Ising model on the ABC-stacked triangular lattice, with J₁, J₂, J₃, J₅, J₆ and h

The infinite ABC-stacked triangular lattice consists of the integer points (x, y, z) with x − y ≡ z mod 3, with metric R² = x² + xy + y² + 4z². Each site has a spin σ = ±1, and H = Σ J σᵢσⱼ − Σ h σᵢ, counting each pair once, with couplings labelled by symmetry class.

class | R² | example | pairs per site
1 | 3 | (0,0,0) to (1,1,0) | 3
2 | 5 | (0,0,0) to (1,0,1) | 3
3 | 8 | (0,0,0) to (0,2,1) | 3
5 | 11 | (0,0,0) to (2,1,1) | 6
6 | 12 | (0,0,0) to (2,2,0) | 3

Bound the ground-state energy per site, E₀, for (J₁, J₂, J₃, J₅, J₆, h) = (10, 7, 3, 4, 4, 1), (12, 13, 12, 2, 11, 33) and (5, 3, 5, 3, −2, 60).

With spatial averages M = ⟨σ⟩ and C = ⟨σᵢσⱼ⟩, the energy per site is E = 3J₁C₁ + 3J₂C₂ + 3J₃C₃ + 6J₅C₅ + 3J₆C₆ − hM. An inequality that holds in every state of a small cluster can be averaged over all the cluster's symmetry images. That makes it a linear constraint on these moments in any configuration, periodic or not. Below, a, b, c, … are the values on a cluster's sites, in order, and brackets give the classes of their pairs. Each step adds a constraint that the last optimum violates, and minimizes E again. The steps were picked from a wider search, with the final certificate known.

For (10, 7, 3, 4, 4, 1), E = −M + 30C₁ + 21C₂ + 9C₃ + 24C₅ + 12C₆. Term by term, E ≥ −97 at the moments (M, C₁, C₂, C₃, C₅, C₆) = (1, −1, −1, −1, −1, −1).
On the pair a (0,0,0), b (1,1,0) [in class 1], L₁ = ⟨(1−a)(1−b)⟩ = 1 − 2M + C₁ ≥ 0. It was −2 at the last optimum; now linear programming gives E ≥ −96 at (0, −1, −1, −1, −1, −1).
On the equilateral triangle a (2,−1,0), b (0,0,0), c (1,1,0) [all pairs in class 1], ⟨(a+b+c)²⟩ = 3 + 6C₁ ≥ 1, as the sum is odd, so L₂ = 1 + 3C₁ ≥ 0. It was −2; now E ≥ −229/3 at (1/3, −1/3, −1, −1, −1, −1).
On (4,−2,0), (0,0,0), (2,2,0) [all pairs in class 6], (a+b+c)² ≥ 1 gives L₃ = 1 + 3C₆ ≥ 0. It was −2; now E ≥ −205/3 at (1/3, −1/3, −1, −1, −1, −1/3).
On a (0,0,0), b (1,1,0), c (−1,2,0), d (0,−1,1), e (2,1,1) [ab, ac, bc in class 1; ad, be in 2; ae, bd, cd, ce in 5; de in 6], ⟨(a+b+c+d+e)²⟩ = 5 + 6C₁ + 4C₂ + 8C₅ + 2C₆ ≥ 1, so L₄ = 2 + 3C₁ + 2C₂ + 4C₅ + C₆ ≥ 0. It was −16/3; now E ≥ −109/3 at (1/3, −1/3, −1, −1, 1/3, −1/3).
On a (0,0,0), b (1,1,0), c (2,2,0), d (1,0,1), e (0,2,1) [ab, bc, de in 1; ad, bd, be in 2; ae, ce in 3; cd in 5; ac in 6], ⟨(a+b+c+d+e)²⟩ = 5 + 6C₁ + 6C₂ + 4C₃ + 2C₅ + 2C₆ ≥ 1, so L₅ = 2 + 3C₁ + 3C₂ + 2C₃ + C₅ + C₆ ≥ 0. It was −4; now E ≥ −329/15 at (1/3, −1/3, 3/5, −1, −7/15, −1/3).
On a (2,−1,0), b (0,0,0), c (1,1,0), d (2,1,1), e (0,2,1) [ab, ac, bc, de in 1; cd, ce in 2; ad, be in 3; ae, bd in 5], ⟨(a+b+c+d+e)²⟩ = 5 + 8C₁ + 4C₂ + 4C₃ + 4C₅ ≥ 1, so L₆ = 1 + 2C₁ + C₂ + C₃ + C₅ ≥ 0. It was −8/15; now E ≥ −61/3 at (1/3, −1/3, −1/9, −1/9, −1/9, −1/3).
On a (2,−1,0), b (−2,1,0), c (0,3,0), d (1,0,1), e (−1,1,1), f (0,2,1) [de, df, ef in 1; ad, be, cf in 2; ae, af, bd, bf, cd, ce in 5; ab, ac, bc in 6], ⟨(a+b+c+d+e+f−1)²⟩ = 7 − 12M + 6C₁ + 6C₂ + 12C₅ + 6C₆ ≥ 1, so L₇ = 1 − 2M + C₁ + C₂ + 2C₅ + C₆ ≥ 0. It was −2/3; now E ≥ −20 at (0, −1/3, −1/9, −1/9, −1/9, −1/3).
The certificate is E + 20 = (7/12)L₂ + (17/12)L₃ + (17/4)L₄ + 3L₅ + 3L₆ + (1/2)L₇, in which no term is negative. From above, a search of periodic cells suggests σ = −1 only where 2x + z ≡ 0, 1, 2 mod 6 (6-site cell). Per cell 12 of 18, 10 of 18, 10 of 18, 20 of 36 and 12 of 18 pairs are antiparallel, which matches the optimum, so E₀ = −20.
Relative to the ordering energy (a uniformly random configuration’s energy minus this one’s), 20, the gap went 385%, 380%, 282%, 242%, 82%, 9.7%, 1.7%, 0, and dropping one constraint reopens it to 5.0% (L₂), 14% (L₃), 81% (L₄), 20% (L₅), 8.0% (L₆) or 1.7% (L₇). As C₅ = −1/9 − (5/18)L₂ + (1/18)L₃ + (1/6)L₄ − (1/3)L₅ + (2/3)L₆, any configuration within ε of E₀ has −1/9 − (10/21)ε ≤ C₅ ≤ −1/9 + (2/9)ε.

For (12, 13, 12, 2, 11, 33), E = −33M + 36C₁ + 39C₂ + 36C₃ + 12C₅ + 33C₆. With L₁ to L₇, E ≥ −463/6 at (17/18, 8/9, −1, −1, 2/3, −1/3).
On (0,0,0), (1,1,0), (1,0,1) [ab in 1; ac, bc in 2], (a+b+c)² ≥ 1 gives L₈ = 1 + C₁ + 2C₂ ≥ 0. It was −1/9; now E ≥ −529/7 at (19/21, 17/21, −19/21, −1, 13/21, −1/3).
On the tetrahedron a (1,−2,0), b (3,0,0), c (−1,2,0), d (1,0,1) [ad, bd, cd in 3; ab, ac, bc in 6], ⟨(a+b+c+d−1)²⟩ = 5 − 8M + 6C₃ + 6C₆ ≥ 1, so L₉ = 2 − 4M + 3C₃ + 3C₆ ≥ 0. It was −118/21; now E ≥ −447/11 at (3/11, −1/3, −1/3, 1/33, 3/11, −1/3).
On a (0,0,0), b (1,1,0), c (0,−1,1), d (1,0,1), e (2,1,1) [ab, cd, de in 1; ac, ad, bd, be in 2; ae, bc in 5; ce in 6], ⟨(a+b+c+d+e)²⟩ = 5 + 6C₁ + 8C₂ + 4C₅ + 2C₆ ≥ 1, so L₁₀ = 2 + 3C₁ + 4C₂ + 2C₅ + C₆ ≥ 0. It was −4/33; now E ≥ −121/3 at (1/3, −1/3, −1/3, −1/27, 7/27, −5/27).
On the octahedron a (0,0,0), b (1,1,0), c (−1,2,0), d (1,0,1), e (−1,1,1), f (0,2,1) [ab, ac, bc, de, df, ef in 1; ad, ae, bd, bf, ce, cf in 2; af, be, cd in 3], ⟨(a+b+c+d+e+f−1)²⟩ = 7 − 12M + 12C₁ + 12C₂ + 6C₃ ≥ 1, so L₁₁ = 1 − 2M + 2C₁ + 2C₂ + C₃ ≥ 0. It was −28/27; now E ≥ −37 at (0, 1/3, −2/3, −1/3, 0, −1/3).
The certificate is E + 37 = (8/5)L₃ + (33/5)L₅ + (3/10)L₈ + (63/10)L₉ + (27/10)L₁₀ + (39/10)L₁₁. Take σ = −1 only where y + 4z ≡ 0, 1, 2, 3 mod 8 (8-site cell). Per cell 8 of 24, 20 of 24, 16 of 24, 24 of 48 and 16 of 24 pairs are antiparallel, which matches the optimum, so E₀ = −37.
Relative to the ordering energy, 37, the gap went 109%, 104%, 9.8%, 9.0%, 0, and dropping one constraint reopens it to 7.9% (L₃), 20% (L₅), 0.28% (L₈), 40% (L₉), 1.8% (L₁₀) or 9.0% (L₁₁). The simpler choice of σ = −1 only where 2x + z ≡ 0, 1, 2 mod 6 (6-site cell) has moments (0, −1/3, −1/9, −1/9, −1/9, −1/3), so the certificate's nonzero terms are L₈ = 4/9 and L₉ = 2/3, and it lies (3/10)·(4/9) + (63/10)·(2/3) = 13/3 above the lower bound.

For (5, 3, 5, 3, −2, 60), E = −60M + 15C₁ + 9C₂ + 15C₃ + 18C₅ − 6C₆. With L₁ to L₁₁, E ≥ −65 at (1, 1, −1/3, −1/3, −1/3, 1).
On (0,0,0), (2,1,1) [in class 5], L₁₂ = ⟨(1−a)(1−b)⟩ = 1 − 2M + C₅ ≥ 0. It was −4/3; now E ≥ −93/2 at (1/2, 0, 1/2, −1, 0, 1).
On (0,0,0), (0,2,1) [in class 3], L₁₃ = ⟨(1−a)(1−b)⟩ = 1 − 2M + C₃ ≥ 0. It was −1; now E ≥ −39 at (1/3, −1/3, 1/3, −1/3, −1/3, 1).
On the rectangle a (2,−1,0), b (0,0,0), c (2,1,1), d (0,2,1) [ab, cd in 1; ac, bd in 3; ad, bc in 5], ⟨(a+b+c+d−1)²⟩ = 5 − 8M + 4C₁ + 4C₃ + 4C₅ ≥ 1, so L₁₄ = 1 − 2M + C₁ + C₃ + C₅ ≥ 0. It was −2/3; now E ≥ −36 at (1/2, 0, 0, 0, 0, 1).
On a (0,0,0), b (1,1,0), c (−1,2,0), d (1,0,1), e (0,2,1) [ab, ac, bc, de in 1; ad, bd, be, ce in 2; ae, cd in 3], ⟨(a+b+c+d+e−2)²⟩ = 9 − 20M + 8C₁ + 8C₂ + 4C₃ ≥ 1, so L₁₅ = 2 − 5M + 2C₁ + 2C₂ + C₃ ≥ 0. It was −1/2; now E ≥ −35 at (1/3, 1/3, −1/3, −1/3, −1/3, 1).
On a (2,−1,0), b (0,0,0), c (1,1,0), d (0,3,0), e (1,0,1), f (−1,1,1), g (2,1,1), k (0,2,1) [ab, ac, bc, cd, ef, eg, ek, fk, gk in 1; ae, be, bf, ce, cg, ck, dk in 2; ag, bk, cf, dg in 3; bd, fg in a further class 4, with R² = 9; af, ak, bg, de, df in 5; ad in 6], ⟨(2a+b+c−d+e+f+g+k−2)²⟩ = 15 − 28M + 18C₁ + 12C₂ + 6C₃ + 6C₅ − 4C₆ ≥ 1, so L₁₆ = 7 − 14M + 9C₁ + 6C₂ + 3C₃ + 3C₅ − 2C₆ ≥ 0. It was −2/3; now E ≥ −69/2 at (1/4, 1/2, −1/2, −1/2, −1/2, 1).
The certificate is E + 69/2 = (9/4)L₁₁ + 12L₁₂ + (27/4)L₁₃ + (15/4)L₁₄ + (3/4)L₁₆ + (9/2)(1 − C₆). Take σ = −1 only at (0,0,0), (3,0,0), (0,1,2), with periods (4,−2,0), (2,2,0), (2,0,2) (8-site cell). Per cell 6 of 24, 18 of 24, 18 of 24, 36 of 48 and 0 of 24 pairs are antiparallel, which matches the optimum, so E₀ = −69/2.
Relative to the ordering energy, 69/2, the gap went 88%, 35%, 13%, 4.3%, 1.4%, 0, and dropping one constraint reopens it to 1.9% (L₁₁), 30% (L₁₂), 11% (L₁₃), 4.1% (L₁₄) or 1.4% (L₁₆). For general couplings the multipliers are (30J₂ + 18J₃ + 36J₅ − 18J₁ − 3h)/8 on L₁₁, 3J₂ + 6J₅ − 3J₁ on L₁₂, (6J₃ + 3h − 6J₁ − 6J₂ − 36J₅)/8 on L₁₃, (6J₁ − 6J₂ + 18J₃ + 36J₅ − 3h)/8 on L₁₄, (6J₁ − 6J₂ − 6J₃ − 12J₅ + h)/8 on L₁₆ and (6J₂ + 6J₃ + 12J₅ − 6J₁ − 12J₆ − h)/4 on (1 − C₆). Varying h alone, the proof holds for 54 ≤ h ≤ 66. Below 54 the structure is beaten by σ = −1 only where z ≡ 0 mod 2 (2-site cell), with moments (0, 1, −1, −1, −1, 1).

The searches whose results were kept took 1 s.